Is the CCSD density matrix that of any state? H₂AlNH₂ with N–H at 2 Å, (8e, 8o)

The model geometry is C2v, with these bond lengths in Å: Al–N 1.80; N–H1, N–H2 1.01; Al–H3, Al–H4 1.59. Angles: H1–N–Al 125°, H3–Al–N 121°. Dihedral: H1–N–Al–H3 −90°. From there N–H1 and N–H2 are set to 2 Å, the pieces moving rigidly. H is the Coulomb Hamiltonian of 8 electrons in the 8 natural orbitals of a ¹A₁ CASSCF/def2-SVP solution, with 8 inner orbitals (5 a₁, 1 b₁, 2 b₂) kept full. This finite model is defined by its integrals in double precision, and its lower bounds say nothing about the continuum.

Orbitals (C2v labels; main atomic weights; outer means beyond the valence shells):
1 (b₂): N 2p
2 (a₁): mainly s; N 2s 75%, Al 3p 15%
3 (a₁): σ(N–H); N 2p 50%, H1/H2 1s 42%
4 (b₁): σ(N–H); H1/H2 1s 50%, N 2p 45%
5 (a₁): σ*(N–H); H1/H2 1s 57%, N 2p 33%
6 (b₁): σ*(N–H); N 2p 49%, H1/H2 1s 49%
7 (a₁): σ*(Al–N); Al 3p 31%, Al 3s 23%, non-valence 24%
8 (b₁): partly outer

The determinant Φ with occupations |22220000⟩ lies at −298.1636 hartree. E is H's lowest singlet eigenvalue, in millihartree (mEh) from there, and −E will be called the correlation energy. Which positivity conditions do the CCSD moments break, and does that take the CCSD energy below E?

Energy bounds are rounded outwards (lower ones down, upper ones up), and the Hartree–Fock, MP2, CCSD and CCSD(T) energies towards E. The bounds' gaps, and the percentages that follow, come from the printed numbers.

⟨H⟩ is linear in the one- and two-electron density matrices (the moments), so its minimum under conditions that every state obeys is a lower bound, here certified in interval arithmetic. The minimizing moments are called the optimum. With annihilators a, occupations n = a†a and their total N, ⟨B†B⟩ ≥ 0 for any linear combination B of monomials aa (D), a†a† (Q) or a†a (G). For aaa (T1) or a†aa (T2), the three-electron terms cancel in ⟨B†B + BB†⟩ ≥ 0. The moments are spin-invariant, and obey the sum rules ⟨X(N − 8)⟩ = ⟨XS_z⟩ = 0 for X = 1 or a†a.

Full CI (508 ¹A₁ functions) gives a state Ψ with the leading weights |22220000⟩ 0.709, |22111100⟩ 0.116, |22022000⟩ 0.058, |22200200⟩ 0.049, |22202000⟩ 0.024, |22002200⟩ 0.021. Another singlet lies only about 15 mEh higher, so an optimum may resemble a mixture of states more than Ψ. Ψ proves E ≤ −195.293 and is numerically exact, so a lower bound's gap to that is its own slack. MP2, CCSD (iterated from the CISD amplitudes) and CCSD(T) are floating-point values for the same H, on the restricted Hartree–Fock solution that Φ relaxes to. Its HOMO–LUMO gap is 0.38 hartree. In mEh from Φ, it lies at −4.097, MP2 at −127.582, CCSD at −190.241 and CCSD(T) at −195.543.

The CCSD moments are symmetrized matrix elements between its left (Λ) and right states. They obey the sum rules and give its energy, but since the two states differ, squares need not be positive. Like the optima, they are uncertified. In this selection, n with no arrow counts both spins, and S is an orbital's spin.
rounded mean of | Ψ | CCSD | DQG+T1+T2 | DQG
n₁ | 1.998 | 1.998 | 1.990 | 1.814
n₂ | 1.985 | 1.987 | 1.984 | 1.977
n₃ | 1.703 | 1.701 | 1.702 | 1.706
n₄ | 1.683 | 1.704 | 1.682 | 1.684
n₅ | 0.332 | 0.315 | 0.339 | 0.429
n₆ | 0.279 | 0.280 | 0.283 | 0.350
n₇ | 0.012 | 0.010 | 0.013 | 0.023
n₈ | 0.007 | 0.006 | 0.008 | 0.017
a†₅↑a†₅↓a₃↓a₃↑ | −0.236 | −0.239 | −0.237 | −0.235
a†₆↑a†₆↓a₄↓a₄↑ | −0.223 | −0.223 | −0.225 | −0.246
a†₅↑a†₅↓a₄↓a₄↑ | −0.143 | −0.123 | −0.138 | −0.111
S₅·S₆ | −0.087 | −0.102 | −0.088 | −0.070
S₃·S₄ | −0.087 | −0.102 | −0.087 | −0.078

An eigenvalue is the least value of a condition's mean square over B with coefficients of norm 1. For the CCSD moments:
condition | eigenvalue | its operator B
D | −0.0055 | 0.79 a₆↓a₆↑ − 0.54 a₅↓a₅↑ + 0.15 a₄↓a₄↑ − 0.13 a₆↓a₄↑ + 0.13 a₆↑a₄↓ + …
Q | −0.0057 | 0.75 a†₃↑a†₃↓ − 0.58 a†₄↑a†₄↓ + 0.15 a†₅↑a†₅↓ − 0.14 a†₃↑a†₅↓ + 0.14 a†₃↓a†₅↑ + …
G | −0.0070 | 0.60 a†₃↑a₆↑ + 0.60 a†₃↓a₆↓ − 0.32 a†₄↑a₅↑ − 0.32 a†₄↓a₅↓ + 0.12 a†₅↑a₄↑ + …
T1 | −0.0056 | 0.71 a₈↑a₃↓a₃↑ − 0.60 a₈↑a₄↓a₄↑ − 0.16 a₈↑a₅↓a₃↑ + 0.15 a₈↑a₅↑a₃↓ + 0.14 a₈↑a₅↓a₅↑ + …
T2 | −0.011 | 0.34 n₆↓a₅↑ + 0.31 n₅↓a₅↑ + 0.28 a†₅↓a₃↓a₃↑ − 0.27 n₃↓a₅↑ + 0.26 a†₄↑a₆↑a₃↑ + …

CCSD violates D, for example on orbitals 4 [σ(N–H)] and 5, 6 [σ*(N–H)]. Take B₁ = a₄↓a₄↑, B₂ = a₅↓a₅↑ and B₃ = a₆↓a₆↑.
rounded mean of | Ψ | CCSD
B₁†B₁ = n₄↑n₄↓ | 0.7798 | 0.7802
B₂†B₂ = n₅↑n₅↓ | 0.1052 | 0.0863
B₃†B₃ = n₆↑n₆↓ | 0.0788 | 0.0690
B₁†B₂ = a†₄↑a†₄↓a₅↓a₅↑ | −0.1426 | −0.1228
B₁†B₃ = a†₄↑a†₄↓a₆↓a₆↑ | −0.2234 | −0.2233
B₂†B₃ = a†₅↑a†₅↓a₆↓a₆↑ | 0.0531 | 0.0611
For B = B₁ − B₂ + 4B₃, the last column gives ⟨B†B⟩ = 0.7802 + 0.0863 + 16×0.0690 + 2×0.1228 − 8×0.2233 − 8×0.0611 = −0.0591, against 0.2190 in Ψ.

CCSD violates Q, for example on orbitals 3, 4 [σ(N–H)] and 5 [σ*(N–H)]. Take B₁ = a†₅↑a†₅↓, B₂ = a†₃↑a†₃↓ and B₃ = a†₄↑a†₄↓.
rounded mean of | Ψ | CCSD
B₁†B₁ = (1−n₅↑)(1−n₅↓) = 1 − n₅↑ − n₅↓ + n₅↑n₅↓ | 0.7728 | 0.7717
B₂†B₂ = (1−n₃↑)(1−n₃↓) = 1 − n₃↑ − n₃↓ + n₃↑n₃↓ | 0.0869 | 0.0781
B₃†B₃ = (1−n₄↑)(1−n₄↓) = 1 − n₄↑ − n₄↓ + n₄↑n₄↓ | 0.0967 | 0.0764
B₁†B₂ = a₅↓a₅↑a†₃↑a†₃↓ = a†₃↑a†₃↓a₅↓a₅↑ | −0.2364 | −0.2385
B₁†B₃ = a₅↓a₅↑a†₄↑a†₄↓ = a†₄↑a†₄↓a₅↓a₅↑ | −0.1426 | −0.1228
B₂†B₃ = a₃↓a₃↑a†₄↑a†₄↓ = a†₄↑a†₄↓a₃↓a₃↑ | 0.0542 | 0.0614
For B = B₁ + 4B₂ − 2B₃, the last column gives ⟨B†B⟩ = 0.7717 + 16×0.0781 + 4×0.0764 − 8×0.2385 + 4×0.1228 − 16×0.0614 = −0.0723, against 0.3620 in Ψ.

CCSD violates G, for example on orbitals 3, 4 [σ(N–H)] and 5, 6 [σ*(N–H)]. Take B₁ = a†₆↓a₃↓, B₂ = a†₅↓a₄↓ and B₃ = a†₃↑a₆↑.
rounded mean of | Ψ | CCSD
B₁†B₁ = n₃↓(1−n₆↓) = n₃↓ − n₃↓n₆↓ | 0.7723 | 0.7613
B₂†B₂ = n₄↓(1−n₅↓) = n₄↓ − n₄↓n₅↓ | 0.7543 | 0.7535
B₃†B₃ = (1−n₃↑)n₆↑ = n₆↑ − n₃↑n₆↑ | 0.0605 | 0.0508
B₁†B₂ = a†₃↓a₆↓a†₅↓a₄↓ = −a†₃↓a†₅↓a₆↓a₄↓ | 0.0414 | 0.0490
B₁†B₃ = a†₃↓a₆↓a†₃↑a₆↑ = a†₃↑a†₃↓a₆↓a₆↑ | −0.0874 | −0.0958
B₂†B₃ = a†₄↓a₅↓a†₃↑a₆↑ = −a†₃↑a†₄↓a₆↑a₅↓ | −0.1757 | −0.1840
For B = B₁ + 2B₂ + 8B₃, the last column gives ⟨B†B⟩ = 0.7613 + 4×0.7535 + 64×0.0508 + 4×0.0490 − 16×0.0958 − 32×0.1840 = −0.1983, against 0.8063 in Ψ.

CCSD violates T1, for example on orbitals 1 [N 2p], 4 [σ(N–H)] and 5, 6 [σ*(N–H)]. Take B₁ = a₄↓a₄↑a₁↑, B₂ = a₅↓a₅↑a₁↑ and B₃ = a₆↓a₆↑a₁↑ (braces are anticommutators).
rounded mean of | Ψ | CCSD
{B₁†, B₁} = n₁↑n₄↑n₄↓ + (1−n₁↑)(1−n₄↑)(1−n₄↓) = 1 − n₁↑ − n₄↑ − n₄↓ + n₁↑n₄↑ + n₁↑n₄↓ + n₄↑n₄↓ | 0.7790 | 0.7793
{B₂†, B₂} = n₁↑n₅↑n₅↓ + (1−n₁↑)(1−n₅↑)(1−n₅↓) | 0.1050 | 0.0865
{B₃†, B₃} = n₁↑n₆↑n₆↓ + (1−n₁↑)(1−n₆↑)(1−n₆↓) | 0.0791 | 0.0694
{B₁†, B₂} = [n₁↑ + (1−n₁↑)]a†₄↑a†₄↓a₅↓a₅↑ = a†₄↑a†₄↓a₅↓a₅↑ | −0.1426 | −0.1228
{B₁†, B₃} = [n₁↑ + (1−n₁↑)]a†₄↑a†₄↓a₆↓a₆↑ = a†₄↑a†₄↓a₆↓a₆↑ | −0.2234 | −0.2233
{B₂†, B₃} = [n₁↑ + (1−n₁↑)]a†₅↑a†₅↓a₆↓a₆↑ = a†₅↑a†₅↓a₆↓a₆↑ | 0.0531 | 0.0611
For B = B₁ − B₂ + 4B₃, the last column gives ⟨B†B + BB†⟩ = 0.7793 + 0.0865 + 16×0.0694 + 2×0.1228 − 8×0.2233 − 8×0.0611 = −0.0534, against 0.2228 in Ψ.

CCSD violates T2, for example on orbitals 1 [N 2p], 3, 4 [σ(N–H)] and 5 [σ*(N–H)]. Take B₁ = a†₁↓a₅↓a₅↑, B₂ = a†₁↓a₃↓a₃↑ and B₃ = a†₁↓a₄↓a₄↑.
rounded mean of | Ψ | CCSD
{B₁†, B₁} = (1−n₁↓)n₅↑n₅↓ + n₁↓(1−n₅↑)(1−n₅↓) = n₁↓ − n₁↓n₅↑ − n₁↓n₅↓ + n₅↑n₅↓ | 0.7729 | 0.7715
{B₂†, B₂} = (1−n₁↓)n₃↑n₃↓ + n₁↓(1−n₃↑)(1−n₃↓) | 0.0878 | 0.0789
{B₃†, B₃} = (1−n₁↓)n₄↑n₄↓ + n₁↓(1−n₄↑)(1−n₄↓) | 0.0975 | 0.0772
{B₁†, B₂} = [(1−n₁↓) + n₁↓]a†₅↑a†₅↓a₃↓a₃↑ = a†₅↑a†₅↓a₃↓a₃↑ | −0.2364 | −0.2385
{B₁†, B₃} = [(1−n₁↓) + n₁↓]a†₅↑a†₅↓a₄↓a₄↑ = a†₅↑a†₅↓a₄↓a₄↑ | −0.1426 | −0.1228
{B₂†, B₃} = [(1−n₁↓) + n₁↓]a†₃↑a†₃↓a₄↓a₄↑ = a†₃↑a†₃↓a₄↓a₄↑ | 0.0542 | 0.0614
For B = B₁ + 4B₂ − 2B₃, the last column gives ⟨B†B + BB†⟩ = 0.7715 + 16×0.0789 + 4×0.0772 − 8×0.2385 + 4×0.1228 − 16×0.0614 = −0.0565, against 0.3797 in Ψ.

The lower bounds L are:
conditions | L | gap over −E | seconds
DQ | −917.128 | 370% | 0.1
DQG | −220.495 | 13% | 0.2
DQG+T1 | −207.052 | 6.0% | 0.5
DQG+T1+T2 | −196.555 | 0.65% | 2.9
Each comes with an identity ⟨H⟩ − L = a sum of squares, which holds for any moments that obey the sum rules. Split by condition, the certificates found give, in mEh:
certificate | moments | D | Q | G | T1 | T2 | rounding | ⟨H⟩ − L
DQ | Ψ | 192.541 | 529.293 | – | – | – | 0.001 | 721.835
DQ | CCSD | 195.464 | 531.422 | – | – | – | 0.001 | 726.887
DQG | Ψ | 3.821 | 5.292 | 16.088 | – | – | 0.001 | 25.202
DQG | CCSD | 4.184 | 4.999 | 21.071 | – | – | 0.000 | 30.254
DQG+T1 | Ψ | 0.923 | 0.254 | 4.269 | 6.312 | – | 0.001 | 11.759
DQG+T1 | CCSD | 1.185 | 0.289 | 9.227 | 6.110 | – | 0.000 | 16.811
DQG+T1+T2 | Ψ | 0.021 | 0.232 | 0.137 | 0.087 | 0.784 | 0.001 | 1.262
DQG+T1+T2 | CCSD | 0.070 | 0.393 | 1.045 | 0.300 | 4.506 | 0.000 | 6.314

CCSD is at least 5.052 mEh above E (about 2.6% of −E), although no state has its moments. CCSD(T) lies within the last pair of printed bounds, which do not say on which side of E it is. MP2 is at least 67.711 mEh above E (about 35% of −E).